Bounds from concavity in the spinless t–V model on a chain with four-rings and four sites per cell at n = 1/2

Spinless fermions move on an infinite one-dimensional lattice with sites A, B, C and D in each cell. Each cell's bonds, with the far end's cell offset in brackets, are of five types:
  α: A–B
  β: A–D, C–A(1)
  γ: B–C, D–B(1)
  δ: C–D
  ζ: A–A(1)
Coordination numbers are 5 for A, and 3 for B, C and D.

  H = Σ_bonds [−t T_ij + V q_i q_j],

with T_ij = c†_i c_j + h.c. and q_i = n_i − ½. Here t = 1 and V = −1. There are n = 1/2 fermions per site, or 2 per cell, and e is the ground-state energy per site. What do energy bounds at other values of V prove about w = ⟨∂H/∂V⟩ per site, in any ground state at V = −1?

Bounds on e and w are rounded outwards (lower ones down, upper ones up), and a tiny safety margin can shift even round values. Gaps come from the printed numbers.

Here w = 0.25⟨q_i q_j on α bonds⟩ + 0.5⟨q_i q_j on β bonds⟩ + 0.5⟨q_i q_j on γ bonds⟩ + 0.25⟨q_i q_j on δ bonds⟩ + 0.25⟨q_i q_j on ζ bonds⟩, averaged over equivalent terms. The ground state at V = −1 is a trial state at any other V, so e(V) ≤ e(−1) + (V + 1)w. A lower bound at a larger V therefore limits w from below, and one at a smaller V from above.

Lower bounds come from Anderson's argument. In a symmetry-averaged state equivalent terms have equal means, so one cell of H has the same mean as any cluster operator h with the same total coefficient for each type of term. That mean is at least the lowest level of h over all particle numbers. The equivalent sites are C ~ D. The coefficients are optimized on the sites A0 B0 C0 D0 A1 B1, and then on A0 B0 C0 D0 A1 B1 C1 D1 A2 B2 C2 D2 A3, in 3 s a point. Sites are named by position, so B1 is site B of cell 1. Upper bounds are from matrix-product states of bond dimension up to 56. The gap between the two is given relative to the energy that the upper bound gains over uncorrelated sites, filled at random. These have energy 0.

At V = −1, with sites numbered from 1 as listed, the coefficients on six sites round to
  h = −(T_12 + T_56)/2 − 2(T_14 + T_35)/2 − 2(T_23 + T_46)/2 − T_34 − T_15 − (q_1 q_2 + q_5 q_6)/2 − 2(q_1 q_4 + q_3 q_5)/2 − 2(q_2 q_3 + q_4 q_6)/2 − q_3 q_4 − q_1 q_5.
With 0, 1, 2, … fermions the lowest levels are about −1.75, −2.953, −2.946, −2.64, −2.946, −2.953, −1.75. The proved minimum gives e ≥ −2.9529/4 ≥ −0.7383.

At V = −2, the coefficients on six sites round to
  h = −(T_12 + T_56)/2 − 2(T_14 + T_35)/2 − 2(T_23 + T_46)/2 − T_34 − T_15 − 2(q_1 q_2 + q_5 q_6)/2 − 4(q_1 q_4 + q_3 q_5)/2 − 4(q_2 q_3 + q_4 q_6)/2 − 2 q_3 q_4 − 2 q_1 q_5.
The levels are about −3.500, −3.500, −2.91, −2.33, −2.91, −3.500, −3.500. The proved minimum gives e ≥ −3.5001/4 ≥ −0.8751.

The table's other lower bounds, including all those on 13 sites, come from separate certificates that are not shown. Unless stated otherwise, what follows uses the better lower bound in each row.
V | lower bound, 6 sites | lower bound, 13 sites | upper bound | gap
−4 | −1.7501 | −1.7501 | – | –
−3 | −1.3126 | −1.3126 | – | –
−2 | −0.8751 | −0.8751 | −0.6882 | 27%
−1.5 | −0.8045 | −0.7423 | – | –
−1 | −0.7383 | −0.6875 | −0.6596 | 4.2%
−0.75 | −0.7431 | −0.6863 | – | –
−0.5 | −0.7513 | −0.6956 | −0.6871 | 1.2%
−0.25 | −0.7709 | −0.7117 | – | –
0 | −0.8138 | −0.7332 | – | –

The chords from V = −1 are:
  to −4: w ≤ (−0.6596 + 1.7501)/3 ≤ 0.364
  to −3: w ≤ (−0.6596 + 1.3126)/2 ≤ 0.327
  to −2: w ≤ (−0.6596 + 0.8751) ≤ 0.216
  to −1.5: w ≤ (−0.6596 + 0.7423)/0.5 ≤ 0.166
  to −0.75: w ≥ (−0.6863 + 0.6596)/0.25 ≥ −0.107
  to −0.5: w ≥ (−0.6956 + 0.6596)/0.5 ≥ −0.072
  to −0.25: w ≥ (−0.7117 + 0.6596)/0.75 ≥ −0.070
  to 0: w ≥ (−0.7332 + 0.6596) ≥ −0.074
So −0.070 ≤ w ≤ 0.166, from V = −0.25 and −1.5. The trial state has −0.040 (uncertified). With six sites the range is −0.149 to 0.216. The short chord to −0.75 is not the best, and over so small a step the gap 0.0279 amounts to 0.11 in w.

At V = −2 the best chords go to −0.75 and −4: w ≥ (−0.6863 + 0.6882)/1.25 ≥ 0.001 and w ≤ (−0.6882 + 1.7501)/2 ≤ 0.531, against 0.102 in the trial state.
At V = −0.5 the best chords go to 0 and −0.75: w ≥ (−0.7332 + 0.6871)/0.5 ≥ −0.093 and w ≤ (−0.6871 + 0.6863)/0.25 ≤ −0.003, against −0.069 in the trial state.
Thus w falls by at least 0.004 from V = −2 to −0.5. Concavity also fills in the table: e(−0.875) is at least the average of −0.6875 and −0.6863, so at least −0.6869, and at most −0.6596 + 0.125 × (0.166) ≤ −0.6388.